Onsager's bound for Ar¹¹⁺

In atomic units and in the continuum, seven electrons around a fixed charge 18 have H = Σ (pᵢ²/2 − 18/rᵢ) + Σ 1/rᵢⱼ, with 21 pairs. Bound the lowest energy E.

Final and intermediate bounds are rounded outwards (lower ones down, upper ones up), with their coefficients rounded in the safe direction. Gaps and percentages come from the printed numbers.

1. Bare shells. The repulsion is positive and can be dropped. The levels −162/n², with 2n² places each, fill as 2, 5, so E ≥ −162·(2 + 5/4) = −526.5.

2. Screened shells. Let v = δ/(e^(δr) − 1). Lowering the centrifugal 1/r² to v² + δv makes −18v solvable (Eckart), with levels −(18/n − nδ/2)²/2 for all ℓ < n. Once n²δ ≥ 36 a level counts as 0, which is higher. Their filled sum is at least
S = −(18 − δ/2)² − (5/2)(9 − δ)² = −1053/2 + 63δ − 11δ²/4.
A cloud with potential Q(1/r − v) turns p²/2 − 18/r into Q/18 of the screened operator plus 1 − Q/18 of the bare one, and each is filled separately.

3. Onsager's inequality. The kernel (1 − e^(−μr))/r < 1/r is positive definite, and completing its square about a potential u(r)/r with u(0) = 0 gives Σ 1/rᵢⱼ ≥ Σ u(rᵢ)/rᵢ − ½∫(u′² + u″²/μ²)dr − 7μ/2. For u = Q(1 − rv) the integral term is Q²(δ + δ³/(5μ²))(15 − π²)/36, and (15 − π²)/36 < 1/7. The best μ/δ is near (4Q²/245)^(1/3). Here and below, the rows show the best Q from a scan of integers, and a few others.
Q = 3, μ = 0.53δ: E ≥ (1/6)S − (5/6)·526.5 − (9/7 + 9/(35·0.53²) + 7·0.53/2)δ ≥ −526.5 + 6.443δ − 0.4584δ², at least −503.9 for δ = 7.
Q = 5, μ = 0.74δ: E ≥ (5/18)S − (13/18)·526.5 − (25/7 + 25/(35·0.74²) + 7·0.74/2)δ ≥ −526.5 + 10.03δ − 0.7639δ², at least −493.6 for δ = 6.6.
Q = 7, μ = 0.93δ: E ≥ (7/18)S − (11/18)·526.5 − (49/7 + 49/(35·0.93²) + 7·0.93/2)δ ≥ −526.5 + 12.62δ − 1.070δ², at least −489.3 for δ = 5.9.
Q = 8, μ = δ: E ≥ (4/9)S − (5/9)·526.5 − (64/7 + 64/(35·1²) + 7·1/2)δ ≥ −526.5 + 13.52δ − 1.223δ², at least −489.2 for δ = 5.5.

4. A trial state. For this bound, take the filling 1s² 2p⁵, which needn't be the atom's own. Average over determinants and drop exchange. By Newton's theorem each pair repels by at most ⟨1/r⟩ of its later member, so each subshell sees a point charge Z* and can be hydrogenic. Within a nodeless one there is a further factor 1 − C(4n, 2n)/16ⁿ, at most 5/8 for 1s and 0.73 for 2p.
1s²: Z* = 18 − 5/16 = 17.6875, energy −2·17.6875²/2 ≤ −312.8
2p⁵: Z* = 18 − 2 − 2·0.73 = 14.54, energy −5·14.54²/8 ≤ −132.1
The sum gives E ≤ −444.9.

Result: −489.2 ≤ E ≤ −444.9. Relative to the trial state's total binding, 444.9, the gaps are 18.3% (no repulsion) and 10.0% (Onsager). Screening with Q = 8 closes 45.7% of the first gap.

Uncertified slack: at Q = 8 and δ = 5.5 the true one-particle levels are 1s² −141.67, 2s² −24.91, 2p³ −23.96. They sum to about −405.0, against (4/9)S − (5/9)·526.5 ≈ −409.5, so step 2 loses 4.5. A numerical mean field with exchange gives −452.7, which is 7.8 below the trial bound. That leaves 32 of the gap 44.3 to Onsager's step and that estimate's own error.

Rescaling step 1 shows that a state with kinetic energy T has a nuclear attraction of at most 2√(526.5T). In the state of energy E, T = −E ≥ 444.9 by the virial theorem, and the repulsion is the attraction less 2T. That falls with T here, so ⟨Σ 1/rᵢⱼ⟩ ≤ 2√(526.5·444.9) − 2·444.9 ≤ 78.2.

Second case. Onsager's bound for Cu²²⁺. Seven electrons around a fixed charge 29 have H = Σ (pᵢ²/2 − 29/rᵢ) + Σ 1/rᵢⱼ, with 21 pairs.

1. Bare shells. The levels −841/(2n²), with 2n² places each, fill as 2, 5, so E ≥ −(841/2)·(2 + 5/4) = −10933/8 ≥ −1366.7.

2. Screened shells. Their filled sum is at least
S = −(29 − δ/2)² − (5/2)(29/2 − δ)² = −10933/8 + 203δ/2 − 11δ²/4.

3. One kernel for everything. The kernel w = 1/r − v has a positive Fourier transform (Mathieu's inequality), and w(0) = δ/2. So the w-energy of 7 unit charges and a central −Q, self-energies included, isn't negative: Σ 1/rᵢⱼ ≥ QΣ w(rᵢ) − (7 + Q²)δ/4.
Q = 3: E ≥ (3/29)S − (26/29)·1366.7 − (7/4 + 9/4)δ ≥ −1366.7 + 6.5δ − 0.2845δ², at least −1329.7 for δ = 11.
Q = 5: E ≥ (5/29)S − (24/29)·1366.7 − (7/4 + 25/4)δ ≥ −1366.7 + 9.5δ − 0.4742δ², at least −1319.2 for δ = 10.
Q = 7: E ≥ (7/29)S − (22/29)·1366.7 − (7/4 + 49/4)δ ≥ −1366.7 + 10.5δ − 0.6638δ², at least −1325.2 for δ = 7.9.

4. Onsager's inequality. The kernel (1 − e^(−μr))/r < 1/r is positive definite, and completing its square about a potential u(r)/r with u(0) = 0 gives Σ 1/rᵢⱼ ≥ Σ u(rᵢ)/rᵢ − ½∫(u′² + u″²/μ²)dr − 7μ/2. The best μ/δ is near (4Q²/245)^(1/3).
Q = 3, μ = 0.53δ: E ≥ (3/29)S − (26/29)·1366.7 − (9/7 + 9/(35·0.53²) + 7·0.53/2)δ ≥ −1366.7 + 6.443δ − 0.2845δ², at least −1330.3 for δ = 11.
Q = 5, μ = 0.74δ: E ≥ (5/29)S − (24/29)·1366.7 − (25/7 + 25/(35·0.74²) + 7·0.74/2)δ ≥ −1366.7 + 10.03δ − 0.4742δ², at least −1313.8 for δ = 11.
Q = 7, μ = 0.93δ: E ≥ (7/29)S − (22/29)·1366.7 − (49/7 + 49/(35·0.93²) + 7·0.93/2)δ ≥ −1366.7 + 12.62δ − 0.6638δ², at least −1306.8 for δ = 9.5.
Q = 8, μ = δ: E ≥ (8/29)S − (21/29)·1366.7 − (64/7 + 64/(35·1²) + 7·1/2)δ ≥ −1366.7 + 13.52δ − 0.7587δ², at least −1306.5 for δ = 8.9.

5. A trial state.
1s²: Z* = 29 − 5/16 = 28.6875, energy −2·28.6875²/2 ≤ −822.9
2p⁵: Z* = 29 − 2 − 2·0.73 = 25.54, energy −5·25.54²/8 ≤ −407.6
The sum gives E ≤ −1230.5.

Result: −1306.5 ≤ E ≤ −1230.5. Relative to the trial state's total binding, 1230.5, the gaps are 11.1% (no repulsion), 7.2% (Onsager, one kernel) and 6.2% (Onsager). Screening with Q = 8 closes 44.2% of the first gap.

Uncertified slack: at Q = 8 and δ = 8.9 the true one-particle levels are 1s² −387.62, 2s² −79.82, 2p³ −78.28. They sum to about −1169.7, against (8/29)S − (21/29)·1366.7 ≈ −1177.6, so step 2 loses 7.9. A numerical mean field with exchange gives −1244.5, which is 14 below the trial bound. That leaves 54.1 of the gap 76 to Onsager's step and that estimate's own error.

Third case. Onsager's bound for Tc³⁶⁺. Seven electrons around a fixed charge 43 have H = Σ (pᵢ²/2 − 43/rᵢ) + Σ 1/rᵢⱼ, with 21 pairs.

1. Bare shells. The levels −1849/(2n²), with 2n² places each, fill as 2, 5, so E ≥ −(1849/2)·(2 + 5/4) = −24037/8 ≥ −3004.7.

2. Screened shells. Their filled sum is at least
S = −(43 − δ/2)² − (5/2)(43/2 − δ)² = −24037/8 + 301δ/2 − 11δ²/4.

3. Onsager's inequality. The kernel (1 − e^(−μr))/r < 1/r is positive definite, and completing its square about a potential u(r)/r with u(0) = 0 gives Σ 1/rᵢⱼ ≥ Σ u(rᵢ)/rᵢ − ½∫(u′² + u″²/μ²)dr − 7μ/2. The best μ/δ is near (4Q²/245)^(1/3).
Q = 3, μ = 0.53δ: E ≥ (3/43)S − (40/43)·3004.7 − (9/7 + 9/(35·0.53²) + 7·0.53/2)δ ≥ −3004.7 + 6.443δ − 0.1919δ², at least −2950.7 for δ = 17.
Q = 5, μ = 0.74δ: E ≥ (5/43)S − (38/43)·3004.7 − (25/7 + 25/(35·0.74²) + 7·0.74/2)δ ≥ −3004.7 + 10.03δ − 0.3198δ², at least −2926.1 for δ = 16.
Q = 7, μ = 0.93δ: E ≥ (7/43)S − (36/43)·3004.7 − (49/7 + 49/(35·0.93²) + 7·0.93/2)δ ≥ −3004.7 + 12.62δ − 0.4477δ², at least −2915.8 for δ = 14.
Q = 8, μ = δ: E ≥ (8/43)S − (35/43)·3004.7 − (64/7 + 64/(35·1²) + 7·1/2)δ ≥ −3004.7 + 13.52δ − 0.5117δ², at least −2915.5 for δ = 13.

4. A trial state.
1s²: Z* = 43 − 5/16 = 42.6875, energy −2·42.6875²/2 ≤ −1822.2
2p⁵: Z* = 43 − 2 − 2·0.73 = 39.54, energy −5·39.54²/8 ≤ −977.1
The sum gives E ≤ −2799.3.

Result: −2915.5 ≤ E ≤ −2799.3. Relative to the trial state's total binding, 2799.3, the gaps are 7.3% (no repulsion) and 4.2% (Onsager). Screening with Q = 8 closes 43.4% of the first gap.

Uncertified slack: at Q = 8 and δ = 13 the true one-particle levels are 1s² −876.41, 2s² −193.88, 2p³ −191.65. They sum to about −2715.5, against (8/43)S − (35/43)·3004.7 ≈ −2727.2, so step 2 loses 11.7. A numerical mean field with exchange gives −2821.0, which is 21.7 below the trial bound. That leaves 82.8 of the gap 116.2 to Onsager's step and that estimate's own error.

A hole in the bare 1s orbital sends a particle to n ≥ 2 and raises the sum in step 1 by at least 5547/8. So the lowest state has on average at most (3004.7 − 2799.3)/(5547/8) ≤ 0.30 such holes.